Saturation field of competing exchange on the J₁–J₂ diamond lattice, J = (−1, 0.6)

Spins 1/2 sit on the infinite J₁–J₂ diamond lattice. Its 3D cell has two sites (A1, A2), and A2(1,0,0) is A2 shifted by (1,0,0) cells. Each cell's 16 bonds form two symmetry classes:
class 1, J₁ = −1: A1–A2, A1–A2(1,0,0), A1–A2(0,1,0), A1–A2(0,0,−1) (first neighbours, making a connected net)
class 2, J₂ = 0.6: A1–A1(1,0,0), A1–A1(0,1,0), A1–A1(0,0,1), A1–A1(1,−1,0), A1–A1(1,0,1), A1–A1(0,1,1), A2–A2(1,0,0), A2–A2(0,1,0), A2–A2(0,0,1), A2–A2(1,−1,0), A2–A2(1,0,1), A2–A2(0,1,1) (second neighbours, making separate nets)
H = Σ J Sᵢ·Sⱼ − h Σ Sᶻᵢ counts each bond once, with ħ = 1. Bound h*, the least h at which the fully polarized state is a ground state.

Bounds, including the single magnon's threshold, are rounded outwards (lower ones down, upper ones up), and a tiny safety margin can shift even round values. Gaps and percentages come from the printed bounds, but the figure after “at least” is the exact difference, rounded down.

Let p₁, p₂ average the singlet projector Π = 1/4 − S·S by class, and n average ν = 1/2 − Sᶻ. A cell's energy exceeds the polarized state's by 4p₁ − 7.2 p₂ + 2hn. Since 0 ≤ Πᵢⱼ ≤ νᵢ + νⱼ, and the antiferromagnetic couplings sum to 7.2 at A1, h* ≤ 7.2.

Give a magnon, or one flipped spin, the amplitudes u = 1, 0 on A1, A2, changing sign with each step along the second or third axis. A bond's Π is then (Δu)²/2, and by class Σ(Δu)² is 4 × 1² = 4 and 4 × 2² = 16. So h* ≥ (−4 + 0.6 × 16)/(2 × 1) = 14/5 = 2.8.

Each of these optimized states lies below the polarized one for h under its entry, by interval arithmetic.
state | h* ≥
one magnon, with Bloch phases (108°, 126°, 108°) per cell | 3.008
two magnons over 3000 nearby relative positions, with Bloch phases (0°, 0°, 0°) per cell | 3.067
14 unentangled spins, repeated by (1,2,1) (1,0,2) (1,−1,−1), with n = 0.06 | 2.837
one 16-site cluster, repeated by (2,−1,0) (1,0,2) (0,2,0), with n = 0.08 | 2.861
one 16-site cluster joined by four 4-site gates, repeated by (2,−1,0) (1,0,2) (0,2,0), with n = 0.09 | 2.867
A search for compact bound states of three or four magnons found none that beats one magnon.

Spread the coefficients of 4p₁ − 7.2 p₂ + 2hn over a cluster to make an operator W, perhaps with added terms whose weights cancel over equivalent places. If W ≥ 0, then summing its symmetry copies shows that no state lies below the polarized one, so h* ≤ h. Here are six of 50 clusters tried with tuned weights, each the best trade-off of bound and simplicity in its size range, except V, picked as a weaker contrast:
I, A1 with four of its 16 neighbours: A1, A2, A2(1,0,0), A2(0,1,0), A2(0,0,−1)
II, a triangle with four of its 30 neighbours: A1, A2, A1(0,0,1), A1(−1,0,0), A1(0,−1,0), A1(1,0,1), A1(0,1,1)
III, a class-1 bond with six of its 24 neighbours: A1, A2, A1(−1,0,0), A1(0,−1,0), A1(0,0,1), A2(1,0,0), A2(0,1,0), A2(0,0,−1)
IV, a triangle with eight of its 30 neighbours: A1, A2, A1(0,0,1), A1(−1,0,0), A1(0,−1,0), A2(0,0,1), A2(0,0,−1), A2(1,0,0), A2(0,1,0), A2(1,0,1), A2(0,1,1)
V, a class-2 triangle with nine of its 31 neighbours: A1, A1(1,0,0), A1(0,0,−1), A2(1,0,0), A2(0,0,−1), A2(1,0,−1), A2(0,1,0), A2(1,1,0), A2(0,1,−1), A1(1,−1,0), A1(0,−1,−1), A1(1,−1,−1)
VI, a class-2 tetrahedron with ten of its 34 neighbours: A1, A1(1,0,0), A1(0,1,0), A1(0,0,−1), A2, A2(2,0,0), A2(0,2,0), A2(0,0,−2), A2(1,0,0), A2(0,1,0), A2(0,0,−1), A2(1,1,0), A2(1,0,−1), A2(0,1,−1)
The table has the best h at which a search by Newton's method certified each, to 0.001, with the number of free weights in brackets.
cluster | sites | equal weights | tuned weights | added pair terms | added three-site terms | gap relative to 3.067 | seconds
I | 5 | 4.751 | 3.405 (1) | none free | none free | 11% | 0.4
II | 7 | 5.610 | 3.405 (8) | 3.402 (18) | 3.400 (34) | 11% | 3
III | 8 | 3.658 | 3.393 (3) | 3.386 (7) | 3.368 (14) | 9.8% | 3
IV | 11 | 4.841 | 3.373 (14) | 3.364 (40) | not run | 9.7% | 9
V | 12 | 4.421 | 3.885 (4) | 3.858 (12) | not run | 26% | 6
VI | 14 | 4.971 | 3.340 (5) | 3.331 (11) | not run | 8.6% | 38

At h = 3.35, number the sites of VI from 1 to 14 and share out these weights evenly:
Π, class 1, total 4: 0.76 over 1–5, 2–6, 3–7, 4–8; 3.24 over 1–9, 1–10, 1–11, 2–9, 2–12, 2–13, 3–10, 3–12, 3–14, 4–11, 4–13, 4–14
Π, class 2, total −7.2: −0.09 over 1–2, 1–3, 1–4, 2–3, 2–4, 3–4; −3.18 over 5–9, 5–10, 5–11, 6–9, 6–12, 6–13, 7–10, 7–12, 7–14, 8–11, 8–13, 8–14; −3.93 over 9–10, 9–11, 9–12, 9–13, 10–11, 10–12, 10–14, 11–13, 11–14, 12–13, 12–14, 13–14
ν, total 6.7: −0.83 over 1, 2, 3, 4; 1.65 over 5, 6, 7, 8; 5.88 over 9, 10, 11, 12, 13, 14
With 1 to 6 flipped spins, W's lowest levels are 0.0017, 0.0024, 0.016, 0.038, 0.090, 0.12, and no other sector of flipped spins goes below the least of them. Interval Cholesky factorization proves W ≥ 0.0017 outside the polarized state, where it vanishes, so h* ≤ 3.35. The table's 3.340 comes from a separate certificate at that h, with the weights tuned to seven decimals.

The best upper bound is the table's entry for VI with added pair terms, whose certificate isn't printed. So 3.067 ≤ h* ≤ 3.331. Cluster VI closes 94% of the distance from 7.2 to 3.067. The softest single magnon found would put the threshold at 3.008, which the state of two magnons proves too low by at least 0.058.